A particle in a convex triangle

The vertices are A(0, 0), B(7, 3) and C(4, 6). Bound the lowest eigenvalue λ of the continuum −∇² with hard walls.

Bounds are rounded outwards (lower ones down, upper ones up), and mean energies are rounded up. Gaps come from the printed bounds.

Each side has a linear function d that vanishes on it, and a point's distance from it is d/|∇d|.

side | function | length | value at (4, 7/2) | length/distance
AB | d₁ = 7y − 3x | √58 | 25/2 | 116/25
BC | d₂ = 10 − x − y | 3√2 | 5/2 | 12/5
CA | d₃ = 3x − 2y | 2√13 | 5 | 26/5

The area is S = 15, the perimeter P = 19.0695, and the last column adds up to Q = 12.240. As d₁ + 3d₂ + 2d₃ = 30, the inradius is R ≤ 30/(√58 + 3√2 + 2√13) ≤ 1.574. With j = 2.4048255… the first zero of J₀, the classical inequalities for convex regions give:

name | inequality | bound
Hersch | λ ≥ (π/2R)² | 0.9959
Makai | λ ≥ (πP/4S)² | 0.9969
Faber–Krahn | λ ≥ πj²/S | 1.211
Pólya–Szegő | λ ≤ j²Q/2S | 2.360
Pólya | λ ≤ (πP/2S)² | 3.988

Next, |∇ψ|² = (∂yψ)² + (∂xψ)². The longest chords in these directions are (30/7)×(0, 1) (between C and (4, 12/7)) and 5×(1, 0) (between B and (2, 3)). On a chord t×v, the squared derivative along v costs at least π²/t², so λ ≥ π²(49/900 + 1/25) ≥ 0.9321.

Barta's bound is the infimum of −∇²φ/φ for a positive φ. With φ = d₁ d₂ d₃ that ratio is

8/(d₁d₂) + 46/(d₁d₃) + 2/(d₂d₃).

Exact Bernstein coefficients on 9 triangles show it to be at least 1.12. At (4.3, 3.6), where d = (12.3, 2.1, 5.7), it is 1.133. This bound is below Faber–Krahn's.

Crouzeix–Raviart elements prove λ₂ ≥ 3.22, so Temple's bound is mean − variance/(3.22 − mean). The trial states are d₁d₂d₃ times a polynomial. The mean energy and variance below belong to the polynomial that is best for Temple, and Rayleigh's upper bound has its own.

degree | terms | mean | variance | Temple | Rayleigh | gap/Rayleigh | time
0 | 1 | 1.992 | 2.66 | no bound | 1.992 | – | 7 ms
1 | 3 | 1.766 | 0.848 | 1.182 | 1.764 | 33% | 8 ms
2 | 6 | 1.7694 | 0.230 | 1.610 | 1.719 | 6.3% | 10 ms
4 | 15 | 1.6969 | 0.0112 | 1.6895 | 1.6941 | 0.27% | 20 ms
6 | 28 | 1.693524 | 0.00027 | 1.69334 | 1.69350 | 0.0094% | 30 ms
8 | 45 | 1.693491 | 4.3×10⁻⁵ | 1.693462 | 1.693490 | 0.0017% | 50 ms

Lehmann–Goerisch with 341 quintic finite-element functions gives 1.693489 ≤ λ ≤ 1.693490.